Does a stack of six dielectric layers reflect at every angle up to 45°?

An infinite stack of period 1 has thicknesses d = 0.05, 0.05, 0.05, 0.35, 0.4 and 0.1 and permittivities ε = 8, 4, 2, 20, 10 and 2.5. Let ν be the period over the vacuum wavelength, and λ = (2πν)². Light that has angle θ in vacuum obeys −(p u′)′ = λ w u, with p = 1 and w = ε − sin²θ for TE waves, or p = 1/ε and w = 1 − sin²θ/ε for TM waves. The first gap runs from ν₁ to ν₂. Is any frequency in it for both polarizations and all θ ≤ 45°?

Bounds are rounded outwards (lower ones down, upper ones up). Percentages come from the printed numbers.

As θ grows w falls, so by min–max every edge rises, and only ν₂ at 0° and ν₁ at 45° matter. At 0° the two polarizations have the same bands, so start there with TE. The edges are the two lowest antiperiodic eigenvalues λⱼ = 1/xⱼ, and by Hadamard's theorem the period's transfer matrix has (2 + tr T)/4 = Π(1 − λxⱼ). A layer with r = d/p, m = wd and φ² = λrm multiplies (u, pu′) by [[cos φ, r sin φ/φ], [−λm sin φ/φ, cos φ]]. The running product T is a power series with exact rational coefficients, shown here cut short and rounded:

through layer | r | m | T₁₁ | T₁₂ | T₂₁ | T₂₂
1 | 0.05 | 0.4 | 1 − 0.01λ + 1.6667×10⁻⁵λ² | 0.05 − 0.00016667λ | −0.4λ + 0.0013333λ² | 1 − 0.01λ + 1.6667×10⁻⁵λ²
2 | 0.05 | 0.2 | 1 − 0.035λ + 0.00017083λ² | 0.1 − 0.001λ | −0.6λ + 0.0056667λ² | 1 − 0.025λ + 0.00012083λ²
3 | 0.05 | 0.1 | 1 − 0.0675λ + 0.00056771λ² | 0.15 − 0.0025417λ | −0.7λ + 0.01075λ² | 1 − 0.0375λ + 0.00029271λ²
4 | 0.35 | 7 | 1 − 1.5375λ + 0.43716λ² | 0.5 − 0.34233λ | −7.7λ + 4.1991λ² | 1 − 2.3125λ + 0.74288λ²
5 | 0.4 | 4 | 1 − 5.4175λ + 4.2748λ² | 0.9 − 1.774λ | −11.7λ + 17.576λ² | 1 − 5.1125λ + 4.6022λ²
6 | 0.1 | 0.25 | 1 − 6.6λ + 6.1050λ² | 1 − 2.2969λ | −11.95λ + 19.077λ² | 1 − 5.35λ + 5.1106λ²

The full, unrounded product has
(2 + tr T)/4 ≈ 1 − 2.9875 λ + 2.8038927 λ² − 1.0432857 λ³ + 0.20692508 λ⁴ − 0.025462670 λ⁵ + …

The xⱼ are the Green's operator's eigenvalues, all positive, and Newton's identities give its traces sₙ = Σ xⱼⁿ:
s₁ = Σr Σm/4 = 1×11.95/4 = 2.9875
s₂ ≈ 2.9875 s₁ − 2.8038927 × 2 ≈ 3.3173709
s₃ ≈ 2.9875 s₂ − 2.8038927 s₁ + 1.0432857 × 3 ≈ 4.6638732
s₄ ≈ 2.9875 s₃ − 2.8038927 s₂ + 1.0432857 s₁ − 0.20692508 × 4 ≈ 6.9208848
s₅ ≈ 2.9875 s₄ − 2.8038927 s₃ + 1.0432857 s₂ − 0.20692508 s₁ + 0.025462670 × 5 ≈ 10.569234

Since x₁ ≤ s₁, ν₁ ≥ 0.0920 (Lyapunov, Krein). The ratio sₙ/sₙ₋₁ bounds x₁ from below, being a weighted mean of the xⱼ. Likewise the roots of (s₃ − xs₂)(s₅ − xs₄) = (s₄ − xs₃)² are Ritz values, and bound x₁ and x₂ from below. From these s₂ to s₅, x² − 2.305677x + 1.155282 ≈ 0, so x₁ ≥ 1.5696 and x₂ ≥ 0.735. Each leaves less of s₅ for the other: x₁⁵ + x₂⁵ ≤ s₅, with x₂ ≤ x₁, gives x₁ ≤ 1.5960 and x₂ ≤ 1.01. The exact traces confirm all four. Without rounding, in terms of ν = 1/(2π√x), and ending at other traces, against a true gap of about 0.044118 (uncertified, from the roots of 2 + tr T):

last trace | ν₁ | ν₂ | share of the gap proved
1 | ≥ 0.0920 | ≥ 0.130 | none
2 | [0.117, 0.152] | ≥ 0.140 | none
3 | [0.123, 0.135] | ≥ 0.143 | 18.1%
4 | [0.1249, 0.1299] | [0.147, 0.304] | 38.8%
5 | [0.1259, 0.1271] | [0.158, 0.186] | 70.0%
6 | [0.12629, 0.12641] | [0.1675, 0.1726] | 93.1%
7 | [0.1263352, 0.1263444] | [0.16995, 0.17077] | 98.8%
8 | [0.1263383, 0.1263392] | [0.17037, 0.17051] | 99.8%
9 | [0.1263386, 0.1263388] | [0.170443, 0.170464] | 99.97%

For TM at 45°:

through layer | r | m | T₁₁ | T₁₂ | T₂₁ | T₂₂
1 | 0.4 | 0.046875 | 1 − 0.009375λ + 1.4648×10⁻⁵λ² | 0.4 − 0.00125λ | −0.046875λ + 0.00014648λ² | 1 − 0.009375λ + 1.4648×10⁻⁵λ²
2 | 0.2 | 0.04375 | 1 − 0.023125λ + 0.00010182λ² | 0.6 − 0.0051667λ | −0.090625λ + 0.00082552λ² | 1 − 0.03125λ + 0.00013906λ²
3 | 0.1 | 0.0375 | 1 − 0.0340625λ + 0.00023398λ² | 0.7 − 0.0094792λ | −0.128125λ + 0.0018861λ² | 1 − 0.055625λ + 0.00040605λ²
4 | 7 | 0.34125 | 1 − 2.1253λ + 0.64894λ² | 7.7 − 4.0218λ | −0.469375λ + 0.30240λ² | 1 − 1.4889λ + 0.40294λ²
5 | 4 | 0.38 | 1 − 4.7628λ + 4.0457λ² | 11.7 − 16.843λ | −0.849375λ + 1.5630λ² | 1 − 5.1749λ + 3.9003λ²
6 | 0.25 | 0.08 | 1 − 4.9852λ + 4.4848λ² | 11.95 − 18.254λ | −0.929375λ + 1.9528λ² | 1 − 6.1209λ + 5.3026λ²

The full, unrounded product has
(2 + tr T)/4 ≈ 1 − 2.776508 λ + 2.446840 λ² − 0.8569368 λ³ + 0.1601511 λ⁴ − 0.01858108 λ⁵ + …

s₁ = Σr Σm/4 = 11.95×0.929375/4 = 2.7765078125
s₂ ≈ 2.776508 s₁ − 2.446840 × 2 ≈ 2.815316
s₃ ≈ 2.776508 s₂ − 2.446840 s₁ + 0.8569368 × 3 ≈ 3.593887
s₄ ≈ 2.776508 s₃ − 2.446840 s₂ + 0.8569368 s₁ − 0.1601511 × 4 ≈ 4.828516
s₅ ≈ 2.776508 s₄ − 2.446840 s₃ + 0.8569368 s₂ − 0.1601511 s₁ + 0.01858108 × 5 ≈ 6.673539

From these s₂ to s₅, x² − 2.11719x + 0.987612 ≈ 0, so x₁ ≥ 1.4233 and x₂ ≥ 0.693. Then x₁ ≤ 1.4547 and x₂ ≤ 0.965. The exact traces confirm all four. Without rounding, in terms of ν = 1/(2π√x), and ending at other traces, against a true gap of about 0.04170:

last trace | ν₁ | ν₂ | share of the gap proved
1 | ≥ 0.0955 | ≥ 0.135 | none
2 | [0.122, 0.159] | ≥ 0.146 | none
3 | [0.128, 0.141] | ≥ 0.148 | 16.8%
4 | [0.1307, 0.1366] | [0.152, 0.323] | 36.9%
5 | [0.1319, 0.1335] | [0.162, 0.192] | 68.3%
6 | [0.13240, 0.13257] | [0.1711, 0.1765] | 92.4%
7 | [0.132462, 0.132477] | [0.17365, 0.17450] | 98.7%
8 | [0.1324675, 0.1324688] | [0.17408, 0.17422] | 99.8%
9 | [0.1324679, 0.1324681] | [0.174155, 0.174175] | 99.97%

So ν₁ at 45° lies in [0.1324679, 0.1324681] for TM, and nine traces likewise put it in [0.12837, 0.12838] for TE, against [0.170443, 0.170464] for ν₂ at 0°. Hence 0.1324681 < ν < 0.170443 is in the gap throughout, which is 86% of the gap proved at 0°.